Extended Bose–Hubbard model on the zigzag chain at filling 1

Each site of the infinite zigzag chain (short bonds join i to i + 1, and long bonds i to i + 2) holds any number of bosons, n = b†b. A site has 2 short bonds and 2 long bonds.
H = −Σ_short K_ij − 0.1 Σ_long K_ij + 6 Σ_short n_i n_j + 0.6 Σ_long n_i n_j + Σ u_i, with K_ij = b_i†b_j + h.c. and u = 10n(n − 1).
Bound e, the lowest energy per site at mean density ⟨n⟩ = 1.

Bounds and percentage ranges are rounded outwards (lower ends down, upper ends up). Gaps and other percentages come from the printed numbers.

Anderson's bound writes H as a sum of overlapping cluster Hamiltonians h, each at least its lowest level. A chemical potential handles the density: replacing u by v = u − 13.3n shifts e by −13.3. Each h conserves N = Σ n, so small N can be diagonalized (levels at or near the minimum are rounded down, to certified floors). For the tail of large N, h is bounded by a sum of one-site floors, since ±K_ij ≤ n_i + n_j, and n_i n_j ≥ 0.
A short bond has h = −K₁₂ + 6n₁n₂ + (5/11)(v₁ + v₂). On |1, 1⟩, |2, 0⟩ (symmetrized) it is [−67/11, −2; −2, −3]. For N = 0…4 the lowest levels are 0, −7.0455, −7.07299, 0.603, 15.6695. For whole n the floor is (50/11)n² − (255/22)n ≥ 10n − 25 on each end, so h ≥ 10N − 50, which is at least 0 from N = 5 on.
A long bond has 0.1 times the h of a short bond.
So e ≥ 13.3 − 7.07299 − 0.7073 ≥ 5.5197.

For the star of bonds around a site, let h be 0.82u − 13.9n at the centre, plus the mean of 0.16u − 6.41n − K + 6n n_centre over its 2 short neighbours, plus the mean of 0.02u − 0.61n − 0.1K + 0.6n n_centre over its 2 long neighbours. For N = 0…8 the lowest levels are 0, −13.9469, −14.5392, −14.6672, −14.6735, −14.67593, −14.4871, −14.2925, −13.9094, and none is below −13.5177 from there to N = 28. For whole n the floor is 8.2n² − 23.2n ≥ 1.4n − 16.4 on the centre, 0.8n² − 4.505n ≥ 1.4n − 10.82 on each of 2 tips and 0.1n² − 0.455n ≥ 1.4n − 8.595 on each of 2 tips, so h ≥ 1.4N − 55.23, which is at least −14.63 from N = 29 on. The stars add up to H with u replaced by u − 20.92n, so e ≥ 20.92 − 14.67593 ≥ 6.2440.

Trial states bound e from above. The best Gutzwiller product of one-site states that was found has n = 1. On-site energy 0, neighbours' interaction 6.6 and hopping 0 give e ≤ 6.6000. Products of clusters of 2 sites, holding 1/2 of the short bonds, give 6.4600. A pair gas starts from n = 1 everywhere, with energy 6.6. Exciting a bond to (|2, 0⟩ + |0, 2⟩)/√2 costs Δ = 14 and 19.4, with matrix element τ = 2 and 0.2 on short and long bonds. Let ψ be the square root of a distribution that excites disjoint bonds with weight y² each, y = 0.14 and 0.0098. As ψ ≥ 0 and no off-diagonal element of H is positive, other hops can be dropped, and a bond that is excited with probability w adds at most w(Δ − 2τ/y). The monomer–dimer recursion gives w ≥ 0.01851 and 0.00008900. With 1 and 1 bonds per site that adds at most −0.2716, so e ≤ 6.3284. Matrix-product states of bond dimension 2, 4, 8 and 12 give 6.4506, 6.3021, 6.3021 and 6.3020.

In the table, a cluster's bonds first have equal weights within a class, each with its share of its ends. Then each u, n, K_ij and n_i n_j gets its own weight. The chemical potential is optimized for every entry. Sectors up to the listed N (lower for a row's smaller clusters) are certified one by one, on symmetric states, which hold the lowest level by Perron–Frobenius. A double star is a bond and every bond that touches it. A star's rim is the bonds among its tips. 'With all neighbours' adds every adjacent site, and all bonds among them. An asterisk means that the tail's floor is reached, so a higher N could do better. The stars worked out above go to a higher N than their row, and prove more. Gaps from the reweighted bounds to 6.3020 are relative to T = 0.601, the size of the hopping energy in the matrix-product state.
clusters | sites | N ≤ | states in the largest sector | e ≥ (equal) | e ≥ (reweighted) | gap | seconds
bonds | 2, 2 | 24 | 13 | 5.5197 | 5.5197 | 130% | 0.2
triangles | 3 | 10 | 36 | 6.1053 | 6.1685 | 22% | 0.2
two triangles on one bond | 4 | 16 | 489 | 6.1891 | 6.2715 | 5.1% | 1
stars | 5 | 26 | 7840 | 6.1444 | 6.2420* | 10% | 11
stars with their rims | 5 | 26 | 13755 | 6.2182 | 6.2926 | 1.6% | 20
6 consecutive sites | 6 | 23 | 49140 | 6.2349 | 6.2946* | 1.2% | 59
double stars | 6, 7 | 21 | 148148 | 6.0973* | 6.2708* | 5.2% | 280
triangles with all neighbours | 7 | 21 | 148148 | 6.2459 | 6.2912* | 1.8% | 190
bonds with all neighbours | 6, 7 | 21 | 148148 | 6.2409 | 6.2911* | 1.8% | 270

For the 6 consecutive sites, leaving the weights of n, of u or of the bonds unoptimized gives 6.2819, 6.2506 or 6.2635. With all weights free, also making equivalent sites agree on every P(n) up to n = 4 gives 6.2986. Thus 6.2986 ≤ e ≤ 6.3020, and the Gutzwiller bound is too high by 49% to 51% of T.

With the hopping scaled by s, using reweighted two triangles on one bond:
s | e ≥ | Gutzwiller e ≤ | its largest |⟨b⟩|
1/4 | 6.5810 | 6.6000 | 0
1/2 | 6.5223 (limited by the tail) | 6.6000 | 0
3/4 | 6.4205 (limited by the tail) | 6.6000 | 0
5/4 | 6.0728 | 6.6000 | 0
3/2 | 5.8256 | 6.6000 | 0
2 | 5.2020 | 6.4218 | 0.57
As e is concave in s, the true hopping energy at s = 1 is at least (6.0728 − 6.302)/0.25 = −0.9168 and at most (6.302 − 6.4205)/0.25 = −0.474.